Choosing operators to bound an observable: 5 electrons in 4 orbitals of the radical [GeH]=[Se] with its Se–Ge–H angle at 180°

The radical GeHSe (SMILES [GeH]=[Se]), with its Se–Ge–H angle set to 180°. Bond lengths in Å: Ge–H 1.63. We keep 5 electrons in 4 localized ROHF/def2-SVP orbitals of the doublet, and freeze the other 62. Filled in the mean field: 1 = σ(Ge–H), 2 = p(Se). Half filled: 3 = p(Ge). Empty: 4 = σ*(Ge–H).

Let a_p and b_p remove an up and a down electron from orbital p, and E_pq = a_p†a_q + b_p†b_q. Then H = Σ h_pq E_pq + ½ Σ (pq|rs) (E_pq E_rs − δ_qr E_ps) is defined by these rounded integrals, with h_pq = h_qp and (pq|rs) = (qp|rs) = (rs|pq). Any others are set to zero. That can drop small repulsion integrals. With that and the rounding, this H is only a model of the active space. Energies are in millihartree.
h11 = −1745, h22 = −1305, h33 = −1275, h44 = −1181, h12 = −3, h13 = −16, h14 = −19, h23 = −62, h24 = 8, h34 = −16
(11|11) = 512, (11|22) = 175, (11|33) = 300, (11|44) = 486, (22|22) = 386, (22|33) = 235, (22|44) = 183, (33|33) = 327, (33|44) = 296, (44|44) = 500
(12|12) = 3, (13|13) = 27, (14|14) = 120, (23|23) = 36, (24|24) = 3, (34|34) = 21
(11|12) = 2, (11|13) = −11, (11|14) = −62, (11|23) = 40, (11|24) = −6, (11|34) = 19, (22|12) = −2, (22|13) = 7, (22|14) = 26, (22|23) = −50, (22|24) = 6, (22|34) = −8, (33|13) = 14, (33|14) = 38, (33|23) = 36, (33|24) = −3, (33|34) = 6, (44|13) = −15, (44|14) = −83, (44|23) = 38, (44|24) = −7, (44|34) = 17
(12|13) = 4, (12|34) = 4, (13|14) = 10, (13|23) = 2, (13|24) = 4, (13|34) = 17, (14|23) = 7, (14|34) = −15, (23|24) = −4, (23|34) = 3, (24|34) = 4

E₀ is the lowest energy of this finite-basis H for 5 electrons with total spin 1/2. ⟨H⟩ is linear in the moments γ_pq = ⟨E_pq⟩ and Γ(pq|rs) = ⟨E_pq E_rs⟩ − δ_qr γ_ps, the spin-free one- and two-electron reduced density matrices (RDMs). As H is real, we can take the state to be real, with γ_pq = γ_qp and Γ(pq|rs) = Γ(rs|pq) = Γ(qp|sr). Minimizing ⟨H⟩ over all values of the moments that meet a chosen set of necessary conditions is a semidefinite program, and gives a lower bound (the variational 2-RDM method, or bootstrap).

Our operators are the excitations E_pq, the triplet excitations M_pq = √6 b_p†a_q, the singlet pairs S_pq = b_q a_p + b_p a_q, the triplet pairs T_pq = √6 a_q a_p, the hole pairs S† and T†, and c_p = √2 a_p and c†. The square roots only clear fractions. Averaging a state over all directions of its spin leaves γ and Γ unchanged, so we always do so, for trial states too. Then γ and Γ determine the averages of our operators' products. Normal ordering gives
⟨M_pq†M_rs⟩ = 3δ_pr γ_qs − Γ(qp|rs) − 2Γ(qs|rp)
⟨S_pq†S_rs⟩ = Γ(pr|qs) + Γ(ps|qr)
⟨T_pq†T_rs⟩ = Γ(pr|qs) − Γ(ps|qr)
For holes, add 2δ_pq w_rs + 2δ_rs w_pq − δ_ps w_rq − δ_rq w_ps to each Γ(pq|rs), where w = δ − γ.

The N-representability conditions that we impose are:
- Sum rules, two for the number of electrons and one for the total spin: Σ γ_pp = 5, Σ_r Γ(pq|rr) = 4γ_pq and Σ Γ(pq|qp) = −4.
- Box bounds: 0 ≤ γ_pp ≤ 2, 0 ≤ Γ(pp|qq) ≤ 4, and any other γ is within ±1 and Γ within ±2.
- ⟨A†A⟩ ≥ 0 for each single operator A above.
- The square O†O has ⟨O†O⟩ ≥ 0 for every real combination O of the operators in a chosen basis, so that their moment matrix ⟨A†B⟩ is positive semidefinite. It has a block for each type of operator, and the constant 1 counts as type E. Complete blocks give the P (S, T), Q (S†, T†) and G (E, M) conditions.

This H is small enough to diagonalize, so we do that first. To make a trial state, we take the main kets of the exact lowest state, and optimize and round their amplitudes. This trial state, which we don't normalize, gives an upper bound. In its kets, pq creates the singlet pair a_p†b_q† + a_q†b_p†, pp creates a_p†b_p†, and a lone p creates a_p†.
ψ = 200|11 22 3⟩ − 21|22 44 3⟩ + 8|22 34 1⟩ − 4|22 44 1⟩ + 3|14 22 3⟩ + 2|22 33 4⟩ − |11 23 4⟩ − |12 33 4⟩
Its energy is U ≈ −4790.063, and its correlation energy, counted from its first ket, is 14.1. The orbitals hold 1.98, 2.00, 1.00 and 0.03 electrons, each rounded separately. By the gap we mean U minus the lower bound, and by a gain or loss a rise or fall of the lower bound. We also solve with complete blocks beforehand, and use that bound and E₀ to judge our progress and decide when to stop.

We want to bound X = Γ(14|14) in the lowest state with this number and spin. It is twice the amplitude for moving a pair between orbitals 1 and 4, and is −0.207 in ψ. That lowest state has ⟨H⟩ ≤ U, so we add that to the conditions, and find the least and the greatest X that they allow. We start from 49 operators, and drop 15 that add little to the energy's bound. That gives this basis:
Block E: all but E22
Block M: all but M11, M12, M21 and M42
Block S: all but S12, S14, S24 and S34

We first find the interval that complete blocks allow, so that we can stop if ours gets nearly as narrow. At each step we look for single operators or groups of up to three that would rule out the solution at either end, and shortlist them by cheap estimates that use ψ. We try each candidate by solving for both ends again, and keep the one that narrows the interval most per operator. Those that we show or work through are picked afterwards: the winner, the best for each end and for the energy, and a sample that favours the better ones. We give each with the lowest eigenvalue that its block would have at each end's solution, and with what it would gain for the energy's own lower bound. The ends are rounded outwards, and their rises and falls follow from the rounded ends. Choices are made before rounding, and ties or very near ties are broken arbitrarily. Gains, losses and computed bounds follow from the rounded gaps, so a very small gain or loss shows as zero. Moments, matrix entries, weights and other diagnostics are each rounded from unrounded values, so they can disagree in the last digits, or show as zero when small. Numbers are computed in floating point unless they are called proved. Proved bounds are also rounded outwards, and the proof rounds U up. By the minimizer we mean the optimal moments, taken near their analytic centre if they aren't unique.

Step 1. Now −0.367 ≤ X ≤ −0.089, and the gap is 6.14. We try 13 candidates, and show 9.
The solution with the least X has Γ(13|13) = −0.20 (0.00 in ψ; coefficient 27 in ⟨H⟩, counting every term with this moment), γ11 = 1.93, γ33 = 1.02, γ44 = 0.07, Γ(11|11) = 1.93, Γ(14|14) = −0.37, Γ(33|33) = 0.05, Γ(34|34) = 0.04 and Γ(44|44) = 0.07. For O = S11† + S33† + 0.2 S44†,
⟨O†O⟩ = [4 − 4γ11 + 2Γ(11|11)] + [4 − 4γ33 + 2Γ(33|33)] + 0.04[4 − 4γ44 + 2Γ(44|44)] + 4Γ(13|13) + 0.8Γ(14|14) + 0.8Γ(34|34) = 0.14 + 0.02 + 0.15 − 0.80 − 0.30 + 0.03 = −0.76, against 0.038 in ψ.
add | eigenvalue at the least X | at the greatest | rise of the least X | fall of the greatest | gain for the energy
M11 | −0.0050 | −0.00044 | 0.001 | 0.000 | 0.03
M12 | −0.00069 | −0.0014 | 0.000 | 0.000 | 0.01
M21 | −0.010 | −0.0042 | 0.000 | 0.001 | 0.05
S12 | −0.000018 | −0.000016 | 0.000 | 0.000 | 0.00
S14 | −0.0017 | −0.000017 | 0.000 | 0.000 | 0.01
S24 | −0.000092 | −0.000072 | 0.000 | 0.000 | 0.00
S11†, S22†, S33† | −0.44 | −0.26 | 0.070 | 0.050 | 4.30
S11†, S33†, S44† | −0.39 | −0.11 | 0.031 | 0.010 | 1.95
S22†, S33† | −0.26 | −0.23 | 0.033 | 0.032 | 2.57
We keep S11†, S22† and S33†.

Step 2. Now −0.297 ≤ X ≤ −0.139, and the gap is 1.844. We try 22 candidates, and show 8.
The solution with the least X has Γ(22|23) = 0.015 (0.000 in ψ; coefficient −100 in ⟨H⟩) and Γ(22|22) = 1.983 (2.000 in ψ). For A = S22† and B = S23†,
⟨A†A⟩ = 4 − 4γ22 + 2Γ(22|22) = 0.000
⟨A†B⟩ = −2γ23 + 2Γ(22|23) = 0.013, ⟨B†B⟩ = 2 − γ22 − γ33 + Γ(22|33) + Γ(23|32) = 0
So O = A − B has ⟨O†O⟩ = −0.026, against 0.0001 in ψ.
add | at the least | at the greatest | rise | fall | energy
M21 | −0.012 | −0.0010 | 0.002 | 0.000 | 0.043
S24 | −0.000037 | −0.000027 | 0.000 | 0.000 | 0.001
S12† | −0.011 | −0.0035 | 0.001 | 0.000 | 0.011
S14†, S23† | −0.032 | −0.010 | 0.014 | 0.003 | 0.335
S23† | −0.017 | −0.010 | 0.007 | 0.003 | 0.223
S23†, S34† | −0.026 | −0.014 | 0.012 | 0.007 | 0.417
S34† | −0.015 | −0.0054 | 0.004 | 0.002 | 0.146
T14†, T23† | −0.0083 | −0.0037 | 0.001 | 0.001 | 0.020
We keep S23†, which puts a singlet pair into p(Se) and p(Ge).

Step 3. Now −0.2894 ≤ X ≤ −0.1421, and the gap is 1.621. We try 19 candidates, and show 10.
The solution with the least X has γ12 = 0.003 (0.000 in ψ; coefficient −6 in ⟨H⟩). For A = T23† and B = T13†,
⟨A†A⟩ = 6 − 3γ22 − 3γ33 + Γ(22|33) − Γ(23|32) = 0
⟨A†B⟩ = −3γ12 + Γ(12|33) − Γ(13|32) = −0.0107, ⟨B†B⟩ = 6 − 3γ11 − 3γ33 + Γ(11|33) − Γ(13|31) = 0.070
So O = A + 0.2B has ⟨O†O⟩ = −0.0015, against 0.0014 in ψ.
add | at the least | at the greatest | rise | fall | energy
M12 | −0.000093 | −0.00036 | 0.0001 | 0.0001 | 0.005
S24 | −0.000046 | −0.000027 | 0.0000 | 0.0000 | 0.001
S34 | −0.000034 | −0.00062 | 0.0000 | 0.0002 | 0.002
S13†, S34† | −0.0072 | −0.0090 | 0.0065 | 0.0064 | 0.242
S14† | −0.025 | −0.0023 | 0.0073 | 0.0004 | 0.112
S24† | −0.0013 | −0.0014 | 0.0003 | 0.0003 | 0.012
S34† | −0.0053 | −0.0056 | 0.0048 | 0.0043 | 0.194
S44† | −0.016 | −0.0054 | 0.0039 | 0.0020 | 0.125
T13†, T23† | −0.0016 | −0.0024 | 0.0002 | 0.0001 | 0.010
T14†, T23† | −0.0046 | −0.0036 | 0.0006 | 0.0008 | 0.033
We keep S34†, which puts a singlet pair into p(Ge) and σ*(Ge–H).

Step 4. Now −0.2846 ≤ X ≤ −0.1464, and the gap is 1.427. We try 18 candidates, and show 8.
The solution with the greatest X has Γ(11|13) = −0.014 (0.000 in ψ; coefficient −22 in ⟨H⟩) and γ11 = 1.986 (1.975 in ψ). For A = S13†, B = S11† and C = S34†,
⟨A†A⟩ = 2 − γ11 − γ33 + Γ(11|33) + Γ(13|31) = 0.0028
⟨A†B⟩ = −2γ13 + 2Γ(11|13) = −0.0053, ⟨B†B⟩ = 4 − 4γ11 + 2Γ(11|11) = 0.028
⟨A†C⟩ = −γ14 + Γ(13|34) + Γ(14|33) = −0.062, ⟨B†C⟩ = 2Γ(13|14) = −0.035, ⟨C†C⟩ = 2 − γ33 − γ44 + Γ(33|44) + Γ(34|43) = 1.00
So O = A + 0.3B + 0.07C has ⟨O†O⟩ = −0.0031, against 0.012 in ψ.
add | at the least | at the greatest | rise | fall | energy
M11 | −0.0068 | −0.0045 | 0.0023 | 0.0015 | 0.089
M12 | −0.00014 | −0.00018 | 0.0000 | 0.0001 | 0.002
S12 | −0.000011 | −0.000026 | 0.0000 | 0.0001 | 0.000
S14, S34 | −0.022 | −0.0018 | 0.0060 | 0.0012 | 0.088
S13† | −0.0058 | −0.0043 | 0.0017 | 0.0021 | 0.048
S14† | −0.024 | −0.0020 | 0.0084 | 0.0010 | 0.144
S44† | −0.013 | −0.0055 | 0.0029 | 0.0024 | 0.099
T14†, T23† | −0.0052 | −0.0034 | 0.0009 | 0.0009 | 0.040
We keep S14†, which puts a singlet pair into σ(Ge–H) and σ*(Ge–H).

Step 5. Now −0.2762 ≤ X ≤ −0.1474, and the gap is 1.283. We try 19 candidates, and show 8.
The solution with the least X has Γ(13|13) = −0.010 (0.000 in ψ; coefficient 27 in ⟨H⟩) and Γ(11|11) = 1.956 (1.972 in ψ). For A = S33†, B = S11† and C = S44†,
⟨A†A⟩ = 4 − 4γ33 + 2Γ(33|33) = 0.004
⟨A†B⟩ = 2Γ(13|13) = −0.019, ⟨B†B⟩ = 4 − 4γ11 + 2Γ(11|11) = 0.087
⟨A†C⟩ = 2Γ(34|34) = 0.00, ⟨B†C⟩ = 2Γ(14|14) = −0.55, ⟨C†C⟩ = 4 − 4γ44 + 2Γ(44|44) = 3.91
So O = A + 0.9B + 0.1C has ⟨O†O⟩ = −0.020, against 0.0020 in ψ.
add | at the least | at the greatest | rise | fall | energy
M42 | −0.0036 | −0.0023 | 0.0018 | 0.0015 | 0.067
S12 | 0 | −0.000034 | 0.0000 | 0.0001 | 0.000
S14, S34 | −0.00087 | −0.0014 | 0.0004 | 0.0007 | 0.014
S34 | −0.00080 | −0.00066 | 0.0002 | 0.0002 | 0.007
S13† | −0.0073 | −0.0050 | 0.0014 | 0.0026 | 0.056
S24† | −0.0034 | −0.0024 | 0.0001 | 0.0005 | 0.005
S44† | −0.019 | −0.0068 | 0.0074 | 0.0054 | 0.244
T12†, T23† | −0.00064 | −0.00027 | 0.0001 | 0.0002 | 0.006
We keep S44†, which puts a singlet pair into σ*(Ge–H).

Step 6. Now −0.2688 ≤ X ≤ −0.1528, and the gap is 1.039. We try 16 candidates, and show 6.
The solution with the least X has γ11 = 1.959 (1.975 in ψ) and Γ(12|31) = −0.008 (0.001 in ψ; coefficient 8 in ⟨H⟩). For A = M11 and B = M23,
⟨A†A⟩ = 3γ11 − 3Γ(11|11) = 0
⟨A†B⟩ = −Γ(11|23) − 2Γ(12|31) = 0.017, ⟨B†B⟩ = 3γ33 − 2Γ(22|33) − Γ(23|32) = 0.003
So O = A − 0.9B has ⟨O†O⟩ = −0.028, against 0.010 in ψ.
add | at the least | at the greatest | rise | fall | energy
M11 | −0.018 | −0.0036 | 0.0040 | 0.0019 | 0.103
M42 | −0.0016 | −0.0011 | 0.0008 | 0.0005 | 0.025
S14 | −0.00053 | −0.000040 | 0.0003 | 0.0000 | 0.004
S24 | −0.000073 | −0.000040 | 0.0000 | 0.0000 | 0.001
S12†, S13† | −0.020 | −0.0050 | 0.0028 | 0.0020 | 0.066
T14†, T23† | −0.0023 | −0.0011 | 0.0005 | 0.0005 | 0.018
We keep M11, which flips the spin in σ(Ge–H).

Step 7. Now −0.2648 ≤ X ≤ −0.1547, and the gap is 0.936. We try 15 candidates, and show 5.
The solution with the greatest X has γ11 = 1.985 (1.975 in ψ). For A = T23† and B = T14†,
⟨A†A⟩ = 6 − 3γ22 − 3γ33 + Γ(22|33) − Γ(23|32) = 0
⟨A†B⟩ = Γ(12|43) − Γ(13|42) = −0.0017, ⟨B†B⟩ = 6 − 3γ11 − 3γ44 + Γ(11|44) − Γ(14|41) = 0.0017
So O = A + 0.6B has ⟨O†O⟩ = −0.0014, against 0.0018 in ψ.
add | at the least | at the greatest | rise | fall | energy
M21 | −0.0045 | −0.0024 | 0.0018 | 0.0011 | 0.053
S14 | −0.00039 | −0.00015 | 0.0002 | 0.0001 | 0.002
S24† | −0.0034 | −0.0018 | 0.0008 | 0.0005 | 0.021
T14†, T23† | −0.0029 | −0.0011 | 0.0003 | 0.0002 | 0.009
T14†, T23†, T24† | −0.0042 | −0.0020 | 0.0003 | 0.0003 | 0.010
We keep M21, which moves an electron from σ(Ge–H) to p(Se) and flips its spin.

Step 8. Now −0.2630 ≤ X ≤ −0.1558, and the gap is 0.883. We try 13 candidates, and show 8.
The solution with the least X has this moment matrix. For A = T23† and B = T34†,
⟨A†A⟩ = 6 − 3γ22 − 3γ33 + Γ(22|33) − Γ(23|32) = 0
⟨A†B⟩ = 3γ24 + Γ(23|34) − Γ(24|33) = 0.016, ⟨B†B⟩ = 6 − 3γ33 − 3γ44 + Γ(33|44) − Γ(34|43) = 2.93
So O = A − 0.005B has ⟨O†O⟩ = −0.000087, against 0.000074 in ψ.
add | at the least | at the greatest | rise | fall | energy
M12 | −0.00027 | −0.00017 | 0.0002 | 0.0001 | 0.006
M42 | −0.0012 | −0.00077 | 0.0006 | 0.0003 | 0.018
S14 | −0.00086 | −0.00036 | 0.0006 | 0.0001 | 0.010
S13† | −0.0025 | −0.0020 | 0.0014 | 0.0011 | 0.041
S24† | −0.0037 | −0.0020 | 0.0008 | 0.0006 | 0.021
T14†, T23† | −0.0023 | −0.0014 | 0.0003 | 0.0008 | 0.016
T14†, T23†, T24† | −0.0027 | −0.0018 | 0.0004 | 0.0009 | 0.019
T23†, T34† | −0.000084 | −0.000020 | 0.0001 | 0.0000 | 0.003
We keep S13†, which puts a singlet pair into σ(Ge–H) and p(Ge).

Step 9. Now −0.2616 ≤ X ≤ −0.1569, and the gap is 0.842. We try 13 candidates, and show 9.
The solution with the greatest X has γ11 = 1.984 (1.975 in ψ) and Γ(13|22) = −0.010 (0.003 in ψ; coefficient 14 in ⟨H⟩). For A = T23†, B = T14† and C = T12†,
⟨A†A⟩ = 6 − 3γ22 − 3γ33 + Γ(22|33) − Γ(23|32) = 0
⟨A†B⟩ = Γ(12|43) − Γ(13|42) = −0.0020, ⟨B†B⟩ = 6 − 3γ11 − 3γ44 + Γ(11|44) − Γ(14|41) = 0.0007
⟨A†C⟩ = 3γ13 + Γ(12|23) − Γ(13|22) = 0.0012, ⟨B†C⟩ = −3γ24 + Γ(11|24) − Γ(12|41) = 0.0002, ⟨C†C⟩ = 6 − 3γ11 − 3γ22 + Γ(11|22) − Γ(12|21) = 0.001
So O = A + 0.8B − 0.5C has ⟨O†O⟩ = −0.0039, against 0.0033 in ψ.
add | at the least | at the greatest | rise | fall | energy
M42 | −0.0010 | −0.00054 | 0.0007 | 0.0002 | 0.016
S12 | −0.00013 | −0.000060 | 0.0000 | 0.0000 | 0.000
S14 | −0.00049 | −0.00011 | 0.0002 | 0.0000 | 0.002
S34 | −0.00063 | −0.00083 | 0.0002 | 0.0003 | 0.005
S12† | −0.034 | −0.020 | 0.0018 | 0.0018 | 0.054
S24† | −0.0014 | −0.0013 | 0.0008 | 0.0009 | 0.024
T12†, T14†, T23† | −0.0021 | −0.0021 | 0.0011 | 0.0018 | 0.046
T12†, T23† | −0.00074 | −0.00090 | 0.0008 | 0.0008 | 0.026
T13†, T23† | −0.00015 | −0.000086 | 0.0003 | 0.0001 | 0.006
We keep S12†, which puts a singlet pair into σ(Ge–H) and p(Se).

Step 10. Now −0.2598 ≤ X ≤ −0.1587, and the gap is 0.788. We try 12 candidates, and show 6.
The solution with the greatest X has Γ(22|44) = 0.031 (0.050 in ψ) and Γ(23|43) = −0.0014 (0.0001 in ψ; coefficient 6 in ⟨H⟩). For A = S33† and B = S24†,
⟨A†A⟩ = 4 − 4γ33 + 2Γ(33|33) = 0.0001
⟨A†B⟩ = 2Γ(23|43) = −0.0028, ⟨B†B⟩ = 2 − γ22 − γ44 + Γ(22|44) + Γ(24|42) = 0.0007
So O = A + 0.9B has ⟨O†O⟩ = −0.0044, against 0.0020 in ψ.
add | at the least | at the greatest | rise | fall | energy
S12, S14, S34 | −0.00073 | −0.0013 | 0.0009 | 0.0013 | 0.031
S14 | −0.00020 | −0.000002 | 0.0001 | 0.0000 | 0.001
S14, S34 | −0.00050 | −0.0010 | 0.0006 | 0.0009 | 0.019
S24 | −0.00032 | −0.00022 | 0.0001 | 0.0000 | 0.003
S24† | −0.0049 | −0.0026 | 0.0015 | 0.0018 | 0.052
T13†, T14†, T23† | −0.0027 | −0.0027 | 0.0005 | 0.0011 | 0.022
We keep S24†, which puts a singlet pair into p(Se) and σ*(Ge–H).

We have added 12 operators. We stop here, because little is left to gain in this way. A greedy search for the energy's bound, in which we allow larger groups, would have added the same ones.
basis | least X | greatest X | energy's gap
chosen for X | −0.259 | −0.160 | 0.736
complete | −0.256 | −0.162 | 0.679

For a proof, we bound H + fX from below with our basis, where 1/|f| is about the multiplier of the energy condition at each end. The certificates, rounded to rational numbers and verified in exact arithmetic, prove that in every state with this number and spin:
⟨H⟩ + 30X ≥ −4797.81, so ⟨H⟩ ≤ −4790.06 gives X ≥ −0.259.
⟨H⟩ − 30X ≥ −4785.25, so ⟨H⟩ ≤ −4790.06 gives X ≤ −0.160.
So we have proved −0.259 ≤ X ≤ −0.160 in the lowest state of this H with this number and spin. The exact state from our earlier diagonalization has X ≈ −0.207.